Effective mass along ∇z from the ground state's density, in a base-centred orthorhombic lattice with space group Cmce

In the infinite continuum, H = −∇² + (∇²√ρ)/√ρ has ground state √ρ, where

ρ = 1 + 0.6 C₁ − 0.4 C₂
C₁ = cos x cos y cos z
C₂ = sin 2y sin z

The coordinates are the phases of the reciprocal basis vectors, in which ∇² = ∂x² + 1.5∂y² + 2∂z². For small k along ∇z the lowest band is φ|k|². Bound φ = m/m*, which is also a mean-field condensate's superfluid fraction at this density.

Bounds and percentage ranges are rounded outwards (lower limits down, upper ones up). Percentages come from the printed numbers.

For periodic u, the state √ρ exp(iκ(z + u)) has energy κ²J, where J = ⟨ρ|∇(z + u)|²⟩ is a mean over the cell. The best u is exact to order κ², so φ = min J/2. Subdividing the cell proves 0.37 ≤ ρ ≤ 1.63, so φ ≥ 0.37. By Cauchy–Schwarz, any conserved current also gives a lower bound. A uniform one gives φ ≥ 1/⟨1/ρ⟩ ≥ 0.90, and straight streamlines (Leggett) the mean of each line's harmonic mean, φ ≥ 0.90. At fixed z, ρ averages to 1, so no u(z) improves on φ ≤ 1.

Any u has a residual r = ∇·ρ∇(z + u), and correcting it would lower J by exactly ⟨r (−∇·ρ∇)⁻¹ r⟩. Replacing ρ there by its extremes puts the minimum between J − R/0.37 and J − R/1.63, where R = ⟨r (−∇²)⁻¹ r⟩. These eleven waves are needed, with −∇²f = tf:

wave | t | mean square
f₁ = cos x cos y sin z | 4.5 | 1/8
f₂ = sin 2y cos z | 8 | 1/4
f₃ = cos x sin y | 2.5 | 1/4
f₄ = sin 2z | 8 | 1/2
f₅ = cos x sin y cos 2z | 10.5 | 1/8
f₆ = cos 2x sin 2z | 12 | 1/4
f₇ = cos 2y sin 2z | 14 | 1/4
f₈ = cos x sin 3y | 14.5 | 1/4
f₉ = cos 2x cos 2y sin 2z | 18 | 1/8
f₁₀ = cos x sin 3y cos 2z | 22.5 | 1/8
f₁₁ = cos 4y sin 2z | 32 | 1/4

∇z·∇C₁ = −2 f₁ and ∇z·∇C₂ = 2 f₂. So u = 0 has r = −1.2 f₁ − 0.8 f₂ and R = 1.2²×(1/8)/4.5 + 0.8²×(1/4)/8 ≈ 0.06000, giving 0.918 ≤ φ ≤ 0.982. Next vary u in f₁ and f₂.

−∇·(C₁∇f₁) = (1/2) f₄ + (3/4) f₆ + (7/8) f₇ + (9/8) f₉
−∇·(C₂∇f₁) = −(1/8) f₃ − (7/8) f₅ + (11/8) f₈ − (19/8) f₁₀
−∇·(C₁∇f₂) = (3/4) f₃ + (7/4) f₅ + (9/4) f₈ + (13/4) f₁₀
−∇·(C₂∇f₂) = f₄ − 4 f₁₁

With coefficients c₁ and c₂, J = 2 + 0.3 c₁ + 0.4 c₂ + 0.5625 c₁² + 2 c₂². Near its minimum, u = −0.27 f₁ − 0.1 f₂ has J ≈ 1.94001 and
r = 0.015 f₁ + 0.0585 f₃ + 0.041 f₄ + 0.1995 f₅ + 0.1215 f₆ + 0.14175 f₇ − 0.0135 f₈ + 0.18225 f₉ + 0.4515 f₁₀ + 0.16 f₁₁.
Then R ≈ 0.00316 (its largest parts being 36% from f₁₀, 15% from f₅ and 11% from f₇), so 0.9657 ≤ φ ≤ 0.9691. The best u has the symmetry of ∇z·∇ρ, and all such waves up to a cutoff give:

symmetrized waves in u | J/2 ≤ | φ ≥ | φ ≤ | width/(1 − φ) | time
4 with t ≤ 8 | 0.9698 | 0.9661 | 0.9690 | 9.1% | 0.9 ms
9 with t ≤ 12.5 | 0.9694 | 0.9666 | 0.9688 | 6.9% | 0.9 ms
20 with t ≤ 24 | 0.96844 | 0.96791 | 0.96832 | 1.3% | 1 ms
46 with t ≤ 42 | 0.968245 | 0.968154 | 0.968225 | 0.22% | 1 ms
102 with t ≤ 72.5 | 0.9682068 | 0.9681994 | 0.9682052 | 0.018% | 2 ms
227 with t ≤ 126 | 0.96820360 | 0.96820318 | 0.96820351 | 0.0010% | 5 ms

So 1.03284070 ≤ m*/m ≤ 1.03284107. Second order in ρ − 1 gives 1 − 0.06000/2, which is provably too high, by 5.6% to 5.7% of 1 − φ. Along ∇x, φ lies in [0.9895, 0.9896], so that direction is lighter. Along ∇y, φ lies in [0.9525, 0.9526], so that direction is heavier.

Changing the modulation gives:

ρ | second order | certified φ
1 + 0.3 C₁ − 0.2 C₂ | 0.9925 | [0.9923, 0.9924]
1 − 0.4 C₂ | 0.9900 | [0.9898, 0.9899]
1 + 0.6 C₁ | 0.9800 | [0.9792, 0.9793]